The first electron miniband of a GaAs/AlGaAs superlattice with four layers in 11 nm

At zero in-plane momentum, an electron's envelope u(z) has H = −(d/dz) p (d/dz) + V, with p = (38.1/m) meV nm² for a relative mass m. These model layers repeat without end:

layer | material | d (nm) | V (meV) | m
1 | Al0.4Ga0.6As | 1 | 330 | 0.1
2 | GaAs | 4 | 0 | 0.067
3 | Al0.4Ga0.6As | 2 | 330 | 0.1
4 | GaAs | 4 | 0 | 0.067

Enclose miniband 1 for all Bloch vectors, in meV.

All bounds are rounded outwards (lower ones down, upper ones up). Widths, gaps and percentages come from the printed bounds.

A free (Neumann) cut lets u jump, so it can only lower the levels. A hard (Dirichlet) one forces u = 0, and can only raise them. Neither leaves any dependence on the Bloch vector. Cutting all four interfaces leaves boxes with levels V + p(jπ/d)², from j = 0 if free and j = 1 if hard. Here p ≈ 381, 569, 381, 569 and pπ²/d² ≈ 3760, 351, 940, 351. Rounded outwards, the free levels start 0, 0 and the hard ones 351, 351.

Cutting through the middles of layers 1 and 3 leaves two wells.

between layers | lowest free levels ≥ | lowest hard levels ≤
1 and 3 | 68.4, 341.8 | 165.3, 681.2
3 and 1 | 68.4, 341.8 | 165.3, 681.2

Sorted, these put miniband 1 in [68.4, 165.3] and miniband 2 above 68.4, which doesn't separate them.

Each level is certified by a count. A layer's solution with end values u and w gives ⟨H − E⟩ = a(u² + w²) − 2buw, where q = √(|E − V|/p), a = pq cot qd and b = pq/sin qd (hyperbolic if E < V). Adding these forms gives an exact Schur complement, a cyclic matrix in which neighbouring interfaces couple by −b (the last by +b if u is antiperiodic). So the levels below E number Σ ⌊qd/π⌋, over layers with E > V, plus that matrix's negative pivots (Wittrick–Williams).

By Floquet theory the bottom of miniband 1 is the first periodic level. At E = 68.4, with p and q unrounded in the later columns:

layer | E − V | q | qd | a | b
1 | −261.6 | 0.8286 | 0.829 | 464.45 | 340.66
2 | 68.4 | 0.3468 | 1.387 | 36.61 | 200.59
3 | −261.6 | 0.8286 | 1.657 | 339.52 | 124.93
4 | 68.4 | 0.3468 | 1.387 | 36.61 | 200.59

From the interface before layer 1, the diagonal is 501.06, 501.06, 376.13, 376.13 and the corner entry −200.59. These rounded entries have pivots 501, 269, 227, 0.70, of the same signs as the exact ones, so the count is 0 + 0 = 0 and the bottom is above 68.4.

The top of miniband 1 is the first antiperiodic level. At E = 89.2:

layer | E − V | q | qd | a | b
1 | −240.8 | 0.7950 | 0.795 | 458.076 | 343.641
2 | 89.2 | 0.3961 | 1.584 | −3.025 | 225.241
3 | −240.8 | 0.7950 | 1.590 | 329.179 | 128.897
4 | 89.2 | 0.3961 | 1.584 | −3.025 | 225.241

From the interface before layer 1, the diagonal is 455.051, 455.051, 326.154, 326.154 and the corner entry 225.241. These rounded entries have pivots 455, 196, 66.7, −0.65, of the same signs as the exact ones, so the count is 0 + 1 = 1 and the top is below 89.2.

Bisecting on the same count gives the levels for each choice of cut:

cut at | bottom ≥ | top ≤ | excess over the last row's width | time
every interface | 0 | 351 | 1592% | –
every barrier | 68.4 | 165.3 | 367% | 0.2 s
middle of layer 1 only | 68.4 | 121.3 | 155% | 70 ms on average
middle of layer 2 only | 65.8 | 104.4 | 86% | –
middle of layer 3 only | 68.44 | 89.19 | none to these digits | –
middle of layer 4 only | 65.8 | 104.4 | 86% | –
no cut | 68.44 | 89.19 | – | 43 ms

With no cut, the bottom is also at most 68.45 and the top at least 89.18, so the width lies in [20.73, 20.75]. Miniband 2 starts in [121.22, 121.23], so the gap above lies in [32.03, 32.05].